Choosing N-representability conditions beyond P, Q and G: the valence electrons of the Ti⁻ ion

The Ti⁻ ion. We keep 5 electrons in 8 localized ROHF/def2-SVP orbitals of the doublet, and freeze the other 18. Filled in the mean field: 1 = s(Ti), 2 = dxy(Ti). Half filled: 3 = dyz(Ti). Empty: 4 = dz²(Ti), 5 = dxz(Ti), 6 = dx²−y²(Ti), 7 = outer s(Ti), 8 = outer dxy(Ti). Outer orbitals lie beyond the valence shells.

H = Σ h_pq E_pq + ½ Σ (pq|rs)(E_pq E_rs − δ_qr E_ps), where E_pq = a_p†a_q + b_p†b_q, and a and b annihilate up and down electrons. Our bounds are for this finite model, defined by these rounded integrals, with h_pq = h_qp, (pq|rs) = (qp|rs) = (rs|pq) and all others zero. Repulsion integrals under 4 were replaced by their mean field. All energies are in millihartree.
h11 = −853, h22 = −1569, h33 = −1586, h44 = −1611, h55 = −1611, h66 = −1612, h77 = −823, h88 = −716, h14 = −9, h17 = 307, h28 = 323, h47 = −6, h67 = 3
(11|11) = 176, (11|22) = 228, (11|33) = 229, (11|44) = 230, (11|55) = 230, (11|66) = 229, (11|77) = 176, (11|88) = 221, (22|22) = 582, (22|33) = 548, (22|44) = 557, (22|55) = 561, (22|66) = 580, (22|77) = 269, (22|88) = 489, (33|33) = 602, (33|44) = 578, (33|55) = 572, (33|66) = 579, (33|77) = 272, (33|88) = 464, (44|44) = 634, (44|55) = 607, (44|66) = 580, (44|77) = 274, (44|88) = 471, (55|55) = 635, (55|66) = 581, (55|77) = 274, (55|88) = 474, (66|66) = 636, (66|77) = 273, (66|88) = 488, (77|77) = 186, (77|88) = 249, (88|88) = 436
(12|12) = 5, (13|13) = 5, (14|14) = 4, (15|15) = 4, (16|16) = 4, (17|17) = 28, (18|18) = 10, (23|23) = 22, (24|24) = 26, (25|25) = 23, (26|26) = 14, (27|27) = 10, (28|28) = 117, (34|34) = 20, (35|35) = 23, (36|36) = 20, (37|37) = 10, (38|38) = 11, (45|45) = 14, (46|46) = 28, (47|47) = 9, (48|48) = 12, (56|56) = 26, (57|57) = 9, (58|58) = 11, (67|67) = 9, (68|68) = 7, (78|78) = 12
(11|17) = −35, (11|28) = −8, (22|17) = −94, (22|28) = −156, (22|46) = −7, (22|47) = 8, (33|14) = 5, (33|17) = −95, (33|28) = −149, (33|46) = 14, (44|14) = 4, (44|16) = 4, (44|17) = −97, (44|28) = −157, (44|67) = −5, (55|16) = 5, (55|17) = −96, (55|28) = −158, (55|46) = −7, (55|67) = −6, (66|17) = −96, (66|28) = −165, (66|47) = 7, (77|17) = −44, (77|28) = −25, (88|17) = −82, (88|28) = −111, (88|46) = −5, (88|47) = 7
(12|18) = 6, (12|24) = −4, (12|27) = −7, (12|48) = −4, (12|78) = −6, (13|37) = −7, (14|28) = −4, (14|47) = −6, (15|57) = −6, (16|67) = −6, (17|28) = 14, (18|24) = −8, (18|27) = −7, (18|35) = 7, (18|78) = −10, (23|38) = −8, (23|56) = 11, (23|57) = −5, (24|26) = 4, (24|27) = 6, (24|35) = −12, (24|48) = −10, (24|78) = 10, (25|34) = 8, (25|36) = −9, (25|37) = −5, (25|58) = −9, (26|68) = −5, (27|35) = −5, (27|48) = 5, (27|78) = 8, (34|36) = −7, (34|37) = −4, (35|48) = 4, (35|78) = −9, (36|37) = 4, (37|58) = −5, (38|56) = −4, (38|57) = −5, (56|57) = −4

How cheaply can we bound the energy E of the lowest doublet to within 1.5? The variational 2-RDM (two-electron reduced density matrix) lower bound, or bootstrap, is a semidefinite program. Its unknowns are the one- and two-body moments (expectation values), and it minimizes ⟨H⟩ under conditions that the true state meets. The moments that it finds, the minimizer, need not be those of any state. They can be taken real, and averaged over spin rotations and the changes of orbitals' signs that leave H unchanged. For an open shell, averaging over rotations makes the program smaller but the bound weaker. We start with the sum rules ⟨N⟩ = 5, ⟨E_pq N⟩ = 5⟨E_pq⟩ and ⟨S²⟩ = ¾, and with ⟨O†O⟩ ≥ 0 for every O that removes two electrons (the P condition), adds two (Q) or moves one (G). At each step we try further conditions, going on to larger ones, up to a limit, if none gains much. We shortlist them by their results, and from that list keep the cheapest that meets the target, or else the cheapest that gains at least two thirds as much as the best.

For orbital 1, say, α1 = a1†a1, β1 = b1†b1, α1′ = 1 − α1, n1 = E11, m1 = 2 − n1, S1 is its spin, and z1, s1 and d1 project on zero, single and double occupation. A configuration lists the number of electrons in each orbital. The upper bound comes from a trial state, here the lowest doublet eigenvector, at −3283.47. Its main configurations, with their weights rounded down, are 22010000 74.4%, 20210000 8.2%, 20002100 4.3%, 22000100 3.2%, 21101000 2.9%, 20200100 1.7%. Numbers are computed in floating point unless they are called proved. Proved bounds are rounded outwards. Unproved energies and gains can be off by 1 in their last digit, as we round them so that they add up. Working uses the printed numbers, an expectation value given without working uses the unrounded moments, and a 0 may be a small number rounded.

Step 1. P, Q and G give −3321.44, which leaves a gap of 37.97. We show a few of the moments, rounded, in units of 10⁻³. We mostly pick ones that differ a lot from the trial state's, or that a test below depends on.
moment | meaning | trial state | minimizer
m2 | holes in dxy(Ti) | 384 | 1243
s3 | dyz(Ti) singly occupied | 30 | 477
z1 | s(Ti) empty | 8 | 24
m1n7 | holes in s(Ti) times electrons in outer s(Ti) | 37 | 245
S3·S7 | spin correlation of dyz(Ti) and outer s(Ti) | 0 | −107
S6·S7 | spin correlation of dx²−y²(Ti) and outer s(Ti) | −2 | −151
E71 | an electron from s(Ti) to outer s(Ti) | 9 | −89
Against the trial state, the minimizer changes the terms of H that move no electrons by −9.6. Among the others, it saves most on moving an electron from s(Ti) to outer s(Ti) (−10.6), then two electrons from dxy(Ti) and dyz(Ti) to dxz(Ti) and dx²−y²(Ti) (−4.3), then two electrons from dxy(Ti) and dx²−y²(Ti) to dyz(Ti) and dxz(Ti) (−3.4).

Erdahl's T1 condition is ⟨O†O + OO†⟩ ≥ 0 for any sum O of products of three annihilators. The three-body terms cancel. T2 is like T1, but for products of a creator followed by two annihilators. The negative eigenvalues of the whole T1 matrix, over spin orbitals, add up to −467 in those units, with most weight on products of the orbitals 147 (23%), 167 (22%), 137 (14%) and 127 (14%). Those of T2 add up to −4840, led by 7†26 (4%), 7†37 (3%), 7†27 (3%) and 7†36 (2%).

To find the numbered tests, we scan thousands of simple inequalities at the minimizer, and pick a few that it breaks, favouring short ones with a large estimated gain. For contrast, we sometimes add one that it meets.

(1) While outer s(Ti) holds one electron, the other orbitals have spin 0 or 1, to make ½ in all. Then S7·S = ½(S² + S7² − (S − S7)²) is ¾ or −¼. So S7·S ≥ −¼ s7.
⟨S7·S⟩ = ⟨¾ s7 + S1·S7 + S2·S7 + S3·S7 + S4·S7 + S5·S7 + S6·S7 + S7·S8⟩ = ¾(291) + (−1) + (−82) + (−107) + (−103) + (−96) + (−151) + (−1) ≈ −323
⟨¼ s7 + S7·S⟩ = ¼(291) + (−323) ≈ −250, which is impossible. The trial state gives 15.1.

(2) X = n7 − m1, the electrons in s(Ti) and outer s(Ti) less 2, takes integer values, so X² ≥ X.
⟨X⟩ = ⟨n7 − m1⟩ = 365 − 125 = 240
⟨X²⟩ = ⟨m1 + n7 + 2 z1 + 2 d7 − 2 m1n7⟩ = 125 + 365 + 2(24) + 2(37) − 2(245) = 122
⟨½X(X − 1)⟩ = ½(122) − ½(240) = −59, which is impossible. The trial state gives 1.3.

(3) This tests the amplitude for moving an electron from s(Ti) to outer s(Ti) with the T1 operators u = a1a7b7 and v = a1b1a7, writing (u,v) for ⟨u†v + vu†⟩.
(u,u) = ⟨α1α7β7 + α1′α7′β7′⟩ = ⟨α1′ − α1′α7 − α1′β7 + α7β7⟩ = 62 − 62 − 61 + 37 = −24, which is already impossible
(v,v) = ⟨α1β1α7 + α1′β1′α7′⟩ = ⟨α7 + α1′β1′ − α1′α7 − β1′α7⟩ = 183 + 24 − 62 − 61 = 84
(u,v) = ⟨b7†b1α1′ − b7†b1α7⟩ = 4 − (−30) = 34
For O = 2u − v, (O,O) = 4(−24) + 84 − 4(34) = −148, which is impossible. The trial state gives 5.

T2′ extends T2 by letting each of its two squares add its own single annihilators, on any of the same orbitals, to O. Braces limit O to some orbitals. Three sets in braces give the orbitals for each of O's three factors. We can ask that a few orbitals have a positive reduced density matrix, with only the electron numbers and spins that the other orbitals can complete. Its higher moments are new unknowns, shared with any other condition on those orbitals.
A condition's cost is its number of Lagrange multipliers: one for an equation or inequality, and r(r + 1)/2 for each spin block with r rows, which makes 6304 for P, Q and G. Its least eigenvalue is that of its matrix at the current minimizer, in the moments' units, with a row for each distinct product of operators. Its gain is the rise in the bound when we add it and solve again. A density matrix has a row for each allowed state. Higher moments are chosen to make the least eigenvalue as large as possible, even where kept conditions share them.
To search for good orbitals for a type of condition, we estimate the gains of many choices, solve with up to three of the most promising, and list the best. Other candidates may just take the orbitals of a numbered test. In all we solve with 12 conditions, and list 9.
condition | cost | least eigenvalue | gain
(2) alone | 1 | – | 2.93
(3) alone | 1 | – | 3.49
(1) alone | 1 | – | 3.23
(1) for every choice of orbitals | 8 | – | 4.84
density matrix of {1,7} | 15 | −8.3 | 3.51
T1 on {1,4,7} | 37 | −33 | 3.80
T2 on {2,8} | 39 | −0.97 | 0.14
density matrices of {1,7,8}, {2,4,6} and {2,4,8} | 312 | −4.4 | 5.06
T2′ on {3,4,6,7}†{2}{3,6} | 387 | −12 | 0.10
We keep (3) alone, and the gap falls to 34.48.

Step 2.
moment | meaning | trial state | minimizer
d7 | outer s(Ti) doubly occupied | 9 | 60
m2 | holes in dxy(Ti) | 384 | 1171
s3 | dyz(Ti) singly occupied | 30 | 499
S6·S7 | spin correlation of dx²−y²(Ti) and outer s(Ti) | −2 | −102
E71 | an electron from s(Ti) to outer s(Ti) | 9 | −56

The negative eigenvalues of T1 add up to −343, led by 147 (23%), 167 (19%), 127 (19%) and 137 (15%). Those of T2 add up to −4659, led by 7†37 (4%), 7†27 (3%), 7†26 (3%) and 7†67 (3%).

(4) Let T = S1 + S7, the spin of s(Ti) and outer s(Ti), and R = S − T. They must couple to spin ½, so T·S = ½(S² + T² − R²) is 0 if T² = 0, and otherwise has these ranges: T² = ¾, −¼ to ¾; T² = 2, −½ to 1. So T² + 3 T·S ≥ 0.
⟨T²⟩ = ⟨¾ s1 + ¾ s7 + 2 S1·S7⟩ = ¾(41) + ¾(150) + 2(−1) ≈ 141
⟨T·R⟩ = ⟨S1·S2 + S1·S3 + S1·S4 + S1·S5 + S1·S6 + S1·S8 + S2·S7 + S3·S7 + S4·S7 + S5·S7 + S6·S7 + S7·S8⟩ = −22 + (−9) + (−25) + (−5) + (−20) + 2 + (−58) + (−66) + (−60) + (−70) + (−102) + (−3) = −438
With T·S = T² + T·R, ⟨T² + 3 T·S⟩ = ⟨4 T² + 3 T·R⟩ = 4(141) + 3(−438) = −750, which is impossible. The trial state gives 55.

(5) The spin of outer s(Ti) can't pair fully with dxy(Ti), dz²(Ti), dxz(Ti) and dx²−y²(Ti) at once. They have spin j ≤ 2, and its product with a spin ½ is at least −(j + 1)/2. So S7·(S2 + S4 + S5 + S6) ≥ −(3/2) s7.
⟨(3/2) s7 + S2·S7 + S4·S7 + S5·S7 + S6·S7⟩ = (3/2)(150) + (−58) + (−60) + (−70) + (−102) = −65, which is impossible. The trial state gives 25. Mixing in 65/90 ≈ 72% of the trial state would repair it, so alone it can close at most that much of the gap.

Doublet or quartet limits O to that spin.
We solve with 24 conditions, and list 12. From a long list like this one we also drop some at random, but never the best of all.
condition | cost | least eigenvalue | gain
(4) alone | 1 | – | 4.29
(5) alone | 1 | – | 0.34
(4) for every choice of orbitals | 28 | – | 4.50
T1 on {1,6,7} | 37 | −15 | 0.30
T2 on {2,8} | 39 | −1.3 | 0.13
density matrices of {1,7,8}, {2,4,6} and {2,4,8} | 312 | −6.7 | 1.57
T2 on {5,6,7}†{2,3}{6,7} | 378 | −25 | 0.30
T2′ on {2,7,8} | 606 | −1.9 | 0.37
quartet T2 on {5,6,7}†{2,4,5,6,7}{3,4,5,6,7} | 1035 | −29 | 0.69
density matrices of {1,2,7,8} and {2,3,4,6} | 1694 | −2.3 | 6.66
T2′ on {1,2,7,8} | 2928 | −5.5 | 1.29
T2′ on {2,3,4,5,6,7}†{2,3,4,6}{2,3,4,6} | 6552 | −105 | 3.06
We keep (4) for every choice of orbitals, and the gap falls to 29.98.

Step 3.
moment | meaning | trial state | minimizer
m2 | holes in dxy(Ti) | 384 | 1100
s3 | dyz(Ti) singly occupied | 30 | 515
S2·S8 | spin correlation of dxy(Ti) and outer dxy(Ti) | −1 | −2
S7·S8 | spin correlation of outer s(Ti) and outer dxy(Ti) | 0 | −2
E52E63 | electrons from dxy(Ti) to dxz(Ti) and from dyz(Ti) to dx²−y²(Ti) | 49 | 365

The negative eigenvalues of T2 add up to −4767, led by 3†26 (3%), 3†25 (2%), 7†26 (2%) and 5†26 (2%).

(6) W = 2 S2·S8 + S7·S8 vanishes unless outer dxy(Ti) has an unpaired electron. If only orbital 2 has one too, W ≥ −3/2, and if only 7 has, W ≥ −¾. If both have, W is ¾ in the quartet and −¾ ± ½√3 in the doublets. So, rounding down, W ≥ −(13/8) s8.
⟨(13/8) s8 + 2 S2·S8 + S7·S8⟩ = (13/8)(1) + 2(−2) + (−2) ≈ −4.4, which is impossible. The trial state gives 2.5. So alone it can close at most 4.4/6.9 ≈ 64% of the gap.

We solve with 7 conditions, and list 5.
condition | cost | least eigenvalue | gain
(6) alone | 1 | – | 0.18
density matrices of {2,3,4,5} and {2,3,4,6} | 1694 | −2.6 | 5.01
density matrices of {1,2,7,8} and {2,3,4,6} | 1694 | −2.6 | 7.66
T2 on {2,3,4,5}†{2,3,4,5,6}{2,3,4,5,6} | 5870 | −73 | 1.62
T2′ on {2,3,4,5,6,7}†{2,3,4,5}{2,3,4,5} | 6552 | −124 | 4.64
We keep the density matrices of {1,2,7,8} and {2,3,4,6}, and the gap falls to 22.32.

Step 4.
moment | meaning | trial state | minimizer
m2 | holes in dxy(Ti) | 384 | 1063
s3 | dyz(Ti) singly occupied | 30 | 542
s4 | dz²(Ti) singly occupied | 860 | 417
E71 | an electron from s(Ti) to outer s(Ti) | 9 | −31
E53E24 | electrons from dyz(Ti) to dxz(Ti) and from dz²(Ti) to dxy(Ti) | −18 | 220
Against the trial state, the minimizer changes the terms of H that move no electrons by +6.4. Among the others, it saves most on moving an electron from s(Ti) to outer s(Ti) (−7.2), then two electrons from dyz(Ti) and dz²(Ti) to dxy(Ti) and dxz(Ti) (−5.7), then two electrons from dxy(Ti) and dyz(Ti) to dxz(Ti) and dx²−y²(Ti) (−5.0).

The negative eigenvalues of T1 add up to −169, led by 137 (41%), 157 (13%), 127 (12%) and 147 (6%). Those of T2 add up to −3516, led by 3†25 (3%), 7†27 (2%), 7†45 (2%) and 5†23 (2%).

(7) An orbital that is empty or doubly occupied acts as a spin ½ (Anderson's pseudospin), which adding a pair flips. W = ¼[(n6 − 1)(n8 − 1) − (E68² + E86²)] is a product of the pseudospins of dx²−y²(Ti) and outer dxy(Ti). It is ¼ or −¾ if neither is singly occupied, and otherwise 0. So W ≤ ¼(1 − s6).
⟨¼(1 − s6) − W⟩ = ⟨¼ n8 + ½ d6 − ¼ n6n8 + ½ E86²⟩ = ¼(9) + ½(12) − ¼(1) + ½(−4) = 6, so it holds. The trial state gives 11.1.

We solve with 10 conditions, and list 8.
condition | cost | least eigenvalue | gain
density matrix of {6,8} | 15 | 0.06 | 0.00
density matrices of {1,2,3}, {1,2,4}, {1,2,5} and {2,4,7} | 416 | −1.3 | 0.16
T2′ on {2,4,7} | 606 | −2.1 | 0.00
density matrices of {2,3,4,5} and {2,3,4,6} | 1694 | −1.8 | 2.18
T2 on {2,3,5,6} | 2380 | −47 | 0.36
T2′ on {2,3,4,5,6} | 10455 | −138 | 4.46
T2′ on {1,2,3,4,5,6,7}†{2,3,5}{2,3,4,5,6} | 15057 | −125 | 6.23
all of T1 | 15792 | −11 | 0.68
We keep T2′ on {2,3,4,5,6}, and the gap falls to 17.86.

Step 5.
moment | meaning | trial state | minimizer
m2 | holes in dxy(Ti) | 384 | 1012
s3 | dyz(Ti) singly occupied | 30 | 400
s4 | dz²(Ti) singly occupied | 860 | 404
E71 | an electron from s(Ti) to outer s(Ti) | 9 | −62
E82 | an electron from dxy(Ti) to outer dxy(Ti) | 13 | −9

The negative eigenvalues of T1 add up to −152, led by 137 (40%), 127 (15%), 147 (12%) and 177 (7%). Those of T2 add up to −2134, led by 7†26 (4%), 7†27 (4%), 7†45 (4%) and 7†37 (4%).

We solve with 9 conditions, and list 7.
condition | cost | least eigenvalue | gain
density matrices of {1,2,3}, {1,2,4}, {1,2,5} and {1,3,7} | 416 | −0.34 | 0.18
density matrix of {1,3,4,7} | 847 | −0.39 | 0.94
T2 on {3,4,6,7} | 2380 | −17 | 0.03
T2′ on {2,4,5,6,7} | 10455 | −30 | 0.23
T2′ on {1,2,3,4,5,6,7}†{2,3,5}{2,3,4,5,6} | 15057 | −34 | 1.82
all of T1 | 15792 | −11 | 1.00
T2 on {2,3,4,5,6,7,8}†{2,3,4,5,6,7}{2,3,4,5,6,7} | 37443 | −43 | 2.64
The last addition has raised the gain of all of T1 from 0.68 to 1.00. We keep T2′ on {1,2,3,4,5,6,7}†{2,3,5}{2,3,4,5,6}, and the gap falls to 16.04.

Step 6.
moment | meaning | trial state | minimizer
m2 | holes in dxy(Ti) | 384 | 959
s3 | dyz(Ti) singly occupied | 30 | 378
s4 | dz²(Ti) singly occupied | 860 | 394
E71 | an electron from s(Ti) to outer s(Ti) | 9 | −44
E82 | an electron from dxy(Ti) to outer dxy(Ti) | 13 | −4

The negative eigenvalues of T2 add up to −800, led by 7†26 (5%), 7†27 (5%), 1†17 (3%) and 2†17 (3%).

condition | cost | least eigenvalue | gain
density matrices of {1,2,3}, {1,2,4}, {1,3,7} and {1,4,7} | 416 | −0.35 | 0.32
T2′ on {2,3,4,5,7}†{2,3,4,5,6}{2,3,4,5,6} | 10728 | −7.6 | 0.10
T2′ on {2,3,4,5,6,7} | 30201 | −40 | 2.76
T2 on {2,3,4,5,6,7,8}†{2,3,4,5,6,7}{2,3,4,5,6,7} | 37443 | −24 | 1.02
We keep T2′ on {2,3,4,5,6,7}, and the gap falls to 13.28.

In one more step we solve with 4 conditions, but the one that we would keep narrows the gap by only 7%. We stop without it.

These six additions cost 57436, and fall short of the target. Leaving out each addition in turn would lose 0.00, 3.34, 4.83, 0.00, 0.00 and 2.76. For comparison, P, Q and G would leave 30.62 with all of T1 at a cost of 15792, or 12.95 with all of T2′ at a cost of 164856.

For the member of the multiplet with Sz = S, which S₊ annihilates, instead of the average over rotations, P, Q and G alone would cost 18200 and leave an energy gap of 26.06.

For the conditions that we kept, the Lagrange multipliers write H as a constant plus terms with nonnegative expectation values (a sum-of-squares certificate, too long to print). Rounding them and the trial state, checking in exact arithmetic and rounding the result outwards proves −3296.76 ≤ E ≤ −3283.47.
Evaluating the certificate in the trial state shows where the remaining gap is, rounded so as to add up: 1.81 in P, 0.35 in Q, 4.05 in G, 0.62 in (4) for every choice of orbitals, 0.90 in the density matrices of {1,2,7,8} and {2,3,4,6} and 5.55 in T2′ on {2,3,4,5,6,7}. The other conditions have under 0.01 each.